Bose–Hubbard model on the plane of coupled ladders at fixed chemical potential: moment bootstrap

Each site of the infinite plane of coupled ladders (a square lattice whose horizontal bonds are, column by column, rungs and links) holds any number of bosons, n = b†b. A site has 2 leg bonds, 1 rung bond and 1 link bond.
H = −Σ_leg (b_i†b_j + h.c.) − ½ Σ_rung (b_i†b_j + h.c.) − 0.1 Σ_link (b_i†b_j + h.c.) + 6 Σ n_i(n_i − 1) − 8 Σ n_i.
Bound e, the lowest energy per site over all particle numbers.

Bounds and proved ranges are rounded outwards (lower ends down, upper ends up). Gaps come from the rounded bounds.

For a first lower bound, dropping (b_i − b_j)†(b_i − b_j) ≥ 0 from every bond leaves 6n(n − 1) − 10.6n on each site. For n = 0, 1, 2, … this convex function starts 0, −10.6, −9.2, 4.2, so e ≥ −10.6.

Trial states give the upper bounds −8.362 from a mean-field product with ⟨n⟩ = 1.19 and |⟨b⟩| = 0.78; −8.470 from a product of clusters of 4 sites.

The bootstrap works with the moments of a large periodic lattice's ground state, which stays a ground state when averaged over the space group, complex conjugation and the global phase. Let 1 be a neighbour of site 0 across a leg bond, 2 be a neighbour across a rung bond and 3 be a neighbour across a link bond, and average over the choices. Then
e = −8⟨n⟩ + 6⟨b†²b²⟩ − 2⟨b₀†b₁⟩ − ½⟨b₀†b₂⟩ − 0.1⟨b₀†b₃⟩.
Minimizing this under constraints that the ground state obeys gives a lower bound. For any operators O, the matrix ⟨O†O′⟩ is positive (positivity), and ⟨[H, O]⟩ = 0 (stationarity). As no O can lower the energy, the matrix G(O, O′) = ½⟨O†[H, O′] + O′†[H, O]⟩ is positive too (stability). For example,
G(b, b) = 8⟨n⟩ − 12⟨b†²b²⟩ + 2⟨b₀†b₁⟩ + ½⟨b₀†b₂⟩ + 0.1⟨b₀†b₃⟩
G(b†, b†) = −8 + 16⟨n⟩ + 12⟨b†²b²⟩ − 2⟨b₀†b₁⟩ − ½⟨b₀†b₂⟩ − 0.1⟨b₀†b₃⟩
G(n, n) = 2⟨b₀†b₁⟩ + ½⟨b₀†b₂⟩ + 0.1⟨b₀†b₃⟩
G(b², b²) = 4⟨b†²b²⟩ − 24⟨b†³b³⟩ + 4⟨b₀†²b₀b₁⟩ + ⟨b₀†²b₀b₂⟩ + 0.2⟨b₀†²b₀b₃⟩
G(b†b², b†b²) = −4⟨b†²b²⟩ − 28⟨b†³b³⟩ − 12⟨b†⁴b⁴⟩ + 4⟨b₀†²b₀b₁⟩ + ⟨b₀†²b₀b₂⟩ + 0.2⟨b₀†²b₀b₃⟩ + 2⟨b₀†³b₀²b₁⟩ + ½⟨b₀†³b₀²b₂⟩ + 0.1⟨b₀†³b₀²b₃⟩
G(b†², b†²) = −8 + 128⟨n⟩ + 140⟨b†²b²⟩ + 24⟨b†³b³⟩ − 8⟨b₀†b₁⟩ − 2⟨b₀†b₂⟩ − 0.4⟨b₀†b₃⟩ − 4⟨b₀†²b₀b₁⟩ − ⟨b₀†²b₀b₂⟩ − 0.2⟨b₀†²b₀b₃⟩
G(b, b†b²) = −4⟨b†²b²⟩ − 12⟨b†³b³⟩ + 2⟨b₀†²b₀b₁⟩ + ½⟨b₀†²b₀b₂⟩ + 0.1⟨b₀†²b₀b₃⟩

The first rung is positivity for the operators 1, b₀², b₀³, and b, b† and n on site 0 and its 4 neighbours. Later rungs add stationarity and stability, which grow with the moments in use, and these groups of operators with their adjoints (not counting any that the first rung has):
hops (8 operators): b_i†b_j, n_j on bonds at site 0
far (40 operators): b within three steps
two-step (28 operators): b_i†b_k for two-step paths that contain site 0
cubics (42 operators): b_i, n_i b_i, n_i b_j, b_i†b_j² on the hops' bonds
pairs (17 operators): b_i², b_i b_j there
quartics (25 operators): b_i†²b_i², b_i†²b_i b_j, n_i n_j there
integers: ⟨O†(n₀ − m)(n₀ − m − 1)O′⟩ is positive, for m = 0…3 and O of degree 2 or less
Each dual certificate is checked in interval arithmetic. Its residual is controlled by a priori bounds ⟨b†ᵏbᵏ⟩ ≤ 1.9, 1.7, 0.81, 0.40, … for k = 1, 2, …, which follow from G(bᵏ, bᵏ) ≥ 0.

Each row keeps the earlier constraints. Where there was a choice, the first column shows the gap that each candidate would leave, and the best was taken. Gaps to −8.470 are relative to the size of the best trial state's hopping energy, which is 1.64.
gap if added | added | moments | largest matrix | e ≥ | gap | seconds (other candidates excluded)
– | first rung | 17 | 6 | −11.482 | 184% | 0.02
– | stationarity and stability | 31 | 6 | −11.482 | 184% | 0.03
hops 43%, far 184%, two-step 118%, cubics 60%, pairs 184%, quartics 103%, integers 130% | hops | 165 | 14 | −9.177 | 43% | 0.07
far 43%, two-step 36%, cubics 39%, pairs 41%, quartics 21%, integers 43% | quartics | 379 | 39 | −8.809 | 21% | 0.3
far 21%, two-step 16%, cubics 20%, pairs 21%, integers 20% | two-step | 821 | 67 | −8.740 | 16% | 1
far 16%, cubics 16%, pairs 16%, integers 16% | integers | 868 | 67 | −8.731 | 16% | 2
far 16%, cubics 15%, pairs 16% | cubics | 1306 | 67 | −8.718 | 15% | 5
far 14%, pairs 15% | far | 2055 | 67 | −8.695 | 14% | 12
– | pairs | 2055 | 67 | −8.694 | 14% | 12
The last rung has 244 stationarity equations. Its gap is 37% without stability, 24%* without quartics, 19% without hops, 16% without cubics, 15% without two-step, 15% without far and still 14% without any one of integers, stationarity or pairs. An asterisk means that the solver stalled short of the optimum, and the entry is the best that was certified with those constraints or some of them.

Some optimal moments of the first and last rungs follow. They are uncertified, and quantities at an optimum use their unrounded values. Extremizing a moment on the last rung, with the energy held below the best trial state's, proves a range for it. A dash marks a first-rung moment that isn't in e, or a range that wasn't calculated.
moment | first rung | last rung | proved range
⟨n⟩ | 1.38 | 1.20 | 1.01 to 1.34
⟨b†²b²⟩ | 0.53 | 0.46 | 0.09 to 0.74
⟨b₀†b₁⟩ | 1.38 | 0.73 | 0.36 to 0.95
⟨b₀†b₂⟩ | 1.383 | 0.667 | –
⟨b₀†b₃⟩ | 1.383 | 0.521 | –
⟨n₀n₁⟩ | – | 1.373 | –
⟨b†³b³⟩ | – | 0.021 | –
At the last optimum, G(b, b†b²)² ≤ G(b, b) G(b†b², b†b²) reads 0.546² ≤ 5.94 × 0.774. The density is strictly between 1 and 2, which excludes a Mott insulator of integer filling. In all, −8.694 ≤ e ≤ −8.470. Fitted to the last rung's moments, the operator A ≈ b₀ + 2.98n₀b₀ − 0.81 Σ_leg b_j − 0.34 Σ_rung b_j − 0.18 Σ_link b_j + 0.14n₀ Σ_leg b_j + 0.089n₀ Σ_rung b_j + 0.11n₀ Σ_link b_j − 0.91 Σ_leg n_j b_j − 0.26 Σ_rung n_j b_j − 0.14 Σ_link n_j b_j has ⟨A†A⟩ = 0.015 before rounding, against 1.2 for its first term alone, so its square is a nearly tight constraint.

With stationarity, stability, hops, quartics and two-step added, at other chemical potentials:
coefficient of Σ n | e ≥ | trial state's e | ⟨n⟩
−2 | −2.67 | −2.36 | 0.64 to 1.03
−5 | −5.53 | −5.34 | 0.88 to 1.13
−11 | −12.88 | −12.50 | 1.25 to 1.77
−14 | −18.02 | −17.49 | 1.52 to 2.02